The Ising ferromagnet in a field on a three-dimensional net with coordination 2, 3, 4 and 5, from its Lee–Yang zeros

The infinite net has sites A to E in each cell (r₁,r₂,r₃). The bonds are A–C(0,−1,0), A–D, A–D(0,0,−1), A–E(0,−1,−1), B–E, B–E(0,0,−1), C–D, C–E(1,0,0), D–E and their translates, where a bare letter means cell 0. Relative to all spins up, each bond of unlike spins has weight u = e^(−2βJ) = 2/5, and each down spin z = e^(−2βh) = 2/3. Bound p = lim (ln Z)/N per site.

Bounds are rounded outwards (lower ones down, upper ones up), and the table's gaps come from the printed numbers.

By Lee and Yang all zeros lie at z = e^(iθ), so p is the mean of g(x) = ½ ln(1/9 + (2/3)x) over x = 2 − 2cos θ in [0, 4], and g's derivatives alternate in sign. The cluster expansion p = Σ bₖzᵏ gives cₖ = ⟨cos kθ⟩ = −k bₖ, and then ⟨x⟩ = 2 − 2c₁, ⟨x²⟩ = 6 − 8c₁ + 2c₂, and so on.

A cell has one site of coordination 2, one site of coordination 3, two sites of coordination 4 and one site of coordination 5, nine bonds, no triangles and no four-rings. Expanding the density of down spins on Weitz's tree of self-avoiding walks gives, per cell of five sites:
5b₁ = u² + u³ + 2u⁴ + u⁵, so c₁ ≈ −0.05709
5b₂ = −(1/2)u⁴ + 4u⁵ + (5/2)u⁶ − 2u⁷ − 4u⁸ − 2u⁹ − (1/2)u¹⁰, so c₂ ≈ −0.01277
5b₃ = u⁵ + (7/3)u⁶ + 5u⁷ + 3u⁸ − (38/3)u⁹ − 20u¹⁰ − u¹¹ + (41/3)u¹² + 8u¹³ + 2u¹⁴ + (1/3)u¹⁵, so c₃ ≈ −0.01487
5b₄ = u⁶ + (43/4)u⁸ + 18u⁹ − 21u¹⁰ − 74u¹¹ − (183/4)u¹² + 64u¹³ + 108u¹⁴ + 32u¹⁵ − 42u¹⁶ − 38u¹⁷ − 12u¹⁸ − 2u¹⁹ − (1/4)u²⁰, so c₄ ≈ −0.008412
5b₅ = 5u⁸ + 11u⁹ + (156/5)u¹⁰ + 7u¹¹ − 143u¹² − 277u¹³ − 8u¹⁴ + (2966/5)u¹⁵ + 556u¹⁶ − 248u¹⁷ − 642u¹⁸ − 276u¹⁹ + (622/5)u²⁰ + 174u²¹ + 75u²² + 16u²³ + 2u²⁴ + (1/5)u²⁵, so c₅ ≈ −0.006230
The next cₖ are about −0.00435, −0.00348, −0.00279, −0.00230, −0.00189, −0.00159.

For k = 0, 1, …, the moments mₖ = ⟨xᵏ⟩ begin 1, 33034/15625, then about 6.43116, 21.5891, 75.8998, 274.095. The means of (4 − x)xᵏ begin 29466/15625, then about 2.02554, 4.13551, 10.4567, 29.5046. These means, and the rules and series below, use the unrounded cₖ.

A Gauss, Radau or Lobatto rule replaces the spectrum by a few weighted nodes with the same moments up to order K, fixing none, one or both ends of x's range as nodes. The others are the roots of a polynomial that is orthogonal under the weight which vanishes at those ends. The rule integrates a Hermite interpolant of g, whose remainder has one sign, so rules with a node at 0 give lower bounds and the others upper bounds.
K = 1: Lobatto gives 0.47146 g(0) + 0.52854 g(4) ≈ −0.518 + 0.270, so p ≥ −0.248.
   Gauss gives g(2.114), so p ≤ 0.210.
K = 2: Radau gives 0.3050 g(0) + 0.6950 g(3.042) ≈ −0.335 + 0.264, so p ≥ −0.071.
   Radau gives 0.6445 g(1.074) + 0.3555 g(4) ≈ −0.061 + 0.182, so p ≤ 0.121.
K = 3: Lobatto gives 0.22343 g(0) + 0.5066 g(2.042) + 0.2700 g(4) ≈ −0.2455 + 0.0980 + 0.1379, so p ≥ −0.010.
   Gauss, from the roots of x² − 4.0749x + 2.1838, gives 0.4726 g(0.6348) + 0.5274 g(3.440) ≈ −0.1481 + 0.2313, so p ≤ 0.084.
K = 4: Radau, from the roots of x² − 5.04796x + 5.14392, gives 0.1755 g(0) + 0.3973 g(1.416) + 0.4272 g(3.631) ≈ −0.193 + 0.011 + 0.198, so p ≥ 0.016.
   Radau, from the roots of x² − 3.0689x + 1.1034, gives 0.3714 g(0.4159) + 0.4119 g(2.653) + 0.2167 g(4) ≈ −0.1756 + 0.1300 + 0.1107, so p ≤ 0.066.

Gaps are relative to the last row's midpoint, p ≈ 0.0431, and K = 9 is skipped.
K | p ≥ | p ≤ | gap/p
5 | 0.028 | 0.056 | 65%
6 | 0.035 | 0.051 | 37%
7 | 0.0384 | 0.0474 | 21%
8 | 0.0403 | 0.0457 | 13%
10 | 0.0420 | 0.0440 | 4.6%
11 | 0.0424 | 0.0437 | 3.0%
These rules and 11 exact moments took 4 s. Up to K = 3 the lower rules don't beat the trivial p ≥ 0. The cluster expansion begins with about 0.03806 + 0.002838 + 0.001469 + 0.0004154 ≈ 0.04278. Over a range of z, until the bounds grow wide, K = 8 gives:
z | p ≥ | p ≤
1/10 | 0.005777 | 0.005778
1/4 | 0.014757 | 0.014759
1/2 | 0.03074 | 0.03115
2/3 | 0.0403 | 0.0457

The magnetization is M = ⟨(5/9)/(1/9 + (2/3)x)⟩. That function's derivatives have the opposite signs, so the K = 11 rules swap sides and give 0.883 ≤ M ≤ 0.912. Using only |cₖ| ≤ 1 beyond order 11 would leave a gap of 0.0034 in p, 2.6 times the one in the row K = 11.